Building the Kantorovich potential of five electrons on 10 sites of a triangular lattice

A finite lattice model has five electrons, at most two per site. Along two unit vectors at 60°, the sites are A (0,0), B (1,0), C (2,0), D (3,0), E (0,1), F (1,1), G (2,1), H (3,1), J (0,2), K (1,2):

  A B C D
   E F G H
    J K

The Coulomb pair energy 100/r is rounded to w = 100, 58, 50, 38, 33, 28 at squared distances r² = 1, 3, 4, 7, 9, 13. A pair on one site has w = 150. The mean occupations are ρ = A 0.1, B 0.1, C 0.2, D 0.4, E 0.3, F 0.3, G 0.5, H 1.3, J 1.4, K 0.4. A plan is a mixture of configurations (lists of occupied sites) with these means, and V is the least mean repulsion of any plan. No quantum state with these occupations has less.

The pair energies are
    A   B   C   D   E   F   G   H   J   K
A 150 100  50  33 100  58  38  28  50  38
B     150 100  50 100 100  58  38  58  50
C         150 100  58 100 100  58  50  58
D             150  38  58 100 100  38  50
E                 150 100  50  33 100  58
F                     150 100  50 100 100
G                         150 100  58 100
H                             150  38  58
J                                 150 100
K                                     150

Given any potential u on the sites, call a configuration's repulsion minus its sum of u its net energy. If c is the lowest of the 1452 net energies, averaging gives V ≥ c + Σ u_i ρ_i. Start from the Fermi–Amaldi potential, 4/5 of Σ_j w_ij ρ_j, rounded: u = A 189, B 244, C 281, D 296, E 282, F 343, G 353, H 324, J 340, K 331. The lowest is DEHJK, with c = 613 − 296 − 282 − 324 − 340 − 331 = −960, so V ≥ −960 + 1611.5 = 651.5.

If every lowest configuration has at most k electrons in a set S, but ρ(S) > k, raising u on S by δ gains δ(ρ(S) − k), until a fuller configuration ties. Each step scans many sets for an S with a large gain. It lists the configurations that are lowest, then one that ties with them soonest and its present net energy.
1. S = FGH has ρ = 2.1 but gets 1 from DEHJK. BGHJJ has 2 there, at 654 − 244 − 353 − 324 − 340 − 340 = −947, so δ = 13. Now u = (189, 244, 281, 296, 282, 356, 366, 337, 340, 331), c = −973, V ≥ 665.8.
2. S = CDFGH has ρ = 2.7 but gets 2 from BGHJJ, DEHJK. AFHHJ has 3 there, at 590 − 189 − 356 − 337 − 337 − 340 = −969, so δ = 4. Now u = (189, 244, 285, 300, 282, 360, 370, 341, 340, 331), c = −981, V ≥ 668.6.
3. S = GHK has ρ = 2.2 but gets 2 from AFHHJ, BGHJJ, DEHJK. EGHHJ has 3 there, at 700 − 282 − 370 − 341 − 341 − 340 = −974, so δ = 7. Now u = (189, 244, 285, 300, 282, 360, 377, 348, 340, 338), c = −995, V ≥ 670.
4. S = ADGHJK has ρ = 4.1 but gets 4 from AFHHJ, BGHJJ, DEHJK, EGHHJ. DGHJJ has 5 there, at 718 − 300 − 377 − 348 − 340 − 340 = −987, so δ = 8. Now u = (197, 244, 285, 308, 282, 360, 385, 356, 348, 346), c = −1027, V ≥ 670.8.
5. S = CEFGJK has ρ = 3.1 but gets at most 3 from AFHHJ, BGHJJ, DEHJK, DGHJJ, EGHHJ. CGHJJ has 4 there, at 700 − 285 − 385 − 356 − 348 − 348 = −1022, so δ = 5. Now u = (197, 244, 290, 308, 287, 365, 390, 356, 353, 351), c = −1042, V ≥ 671.3.
6. S = AFHJK has ρ = 3.5 but gets 3 from BGHJJ, CGHJJ, DEHJK, DGHJJ, EGHHJ, EGHJK. AFGHJ has 4 there, at 620 − 197 − 365 − 390 − 356 − 353 = −1041, so δ = 1. Now u = (198, 244, 290, 308, 287, 366, 390, 357, 354, 352), c = −1045, V ≥ 671.8.
7. S = HJK has ρ = 3.1 but gets at most 3 from AFGHJ, AGHJJ, BGHJJ, CGHJJ, DEHJK, DFHJK, DGHJJ, EGHHJ, EGHJK. CHHJJ has 4 there, at 668 − 290 − 357 − 357 − 354 − 354 = −1044, so δ = 1. Now u = (198, 244, 290, 308, 287, 366, 390, 358, 355, 353), c = −1048, V ≥ 671.9.

The lowest configurations can now be mixed into ρ, and such a plan attains the bound:
probability | configuration | repulsion | sum of u
0.3 | DFHJK | 58 + 100 + 38 + 50 + 50 + 100 + 100 + 38 + 58 + 100 = 692 | 1740
0.2 | EGHHJ | 50 + 33 + 33 + 100 + 100 + 100 + 58 + 150 + 38 + 38 = 700 | 1748
0.1 | AGHJJ | 38 + 28 + 50 + 50 + 100 + 58 + 58 + 38 + 38 + 150 = 608 | 1656
0.1 | BGHJJ | 58 + 38 + 58 + 58 + 100 + 58 + 58 + 38 + 38 + 150 = 654 | 1702
0.1 | CGHJJ | 100 + 58 + 50 + 50 + 100 + 58 + 58 + 38 + 38 + 150 = 700 | 1748
0.1 | CHHJJ | 58 + 58 + 50 + 50 + 150 + 38 + 38 + 38 + 38 + 150 = 668 | 1716
0.1 | DEHJK | 38 + 100 + 38 + 50 + 33 + 100 + 58 + 38 + 58 + 100 = 613 | 1661
Hence V = 0.3·692 + 0.2·700 + 0.1·608 + 0.1·654 + 0.1·700 + 0.1·668 + 0.1·613 = 671.9, which is 334.43 below the mean field, ½Σ_ij w_ij ρ_i ρ_j = 1006.33. Relative to that 334.43, the gap was 6.1% initially, 0.99% after step 2, 0.33% after step 4 and 0.030% after step 6.

Since c doesn't depend on ρ, the same u is a tangent bound for every other density:
charge moved | tangent bound | exact | an optimal plan
0.1 from C to E | 671.9 − 0.1·3 = 671.6 | 672.4 | 0.2 DEHJK + 0.2 DFHJK + 0.2 EGHHJ + 0.1 AGHJJ + 0.1 BGHJJ + 0.1 CGHJJ + 0.1 FHHJJ
0.2 from D to G | 671.9 + 0.2·82 = 688.3 | 688.3 | 0.2 CGHJJ + 0.2 DFHJK + 0.2 EGHHJ + 0.1 AGHJJ + 0.1 BGHJJ + 0.1 EGHJK + 0.1 FHHJK
0.4 from G to H | 671.9 − 0.4·32 = 659.1 | 663.3 | 0.3 DEHJK + 0.2 CHHJJ + 0.1 AFHHJ + 0.1 BHHJK + 0.1 DFHHJ + 0.1 FHHJJ + 0.1 GHHJJ
0.6 from J to F | 671.9 + 0.6·11 = 678.5 | 689.9 | 0.2 DEFHK + 0.2 DFHJK + 0.2 FGHHJ + 0.1 AFGHJ + 0.1 BFGHJ + 0.1 CEGHJ + 0.1 CFHHJ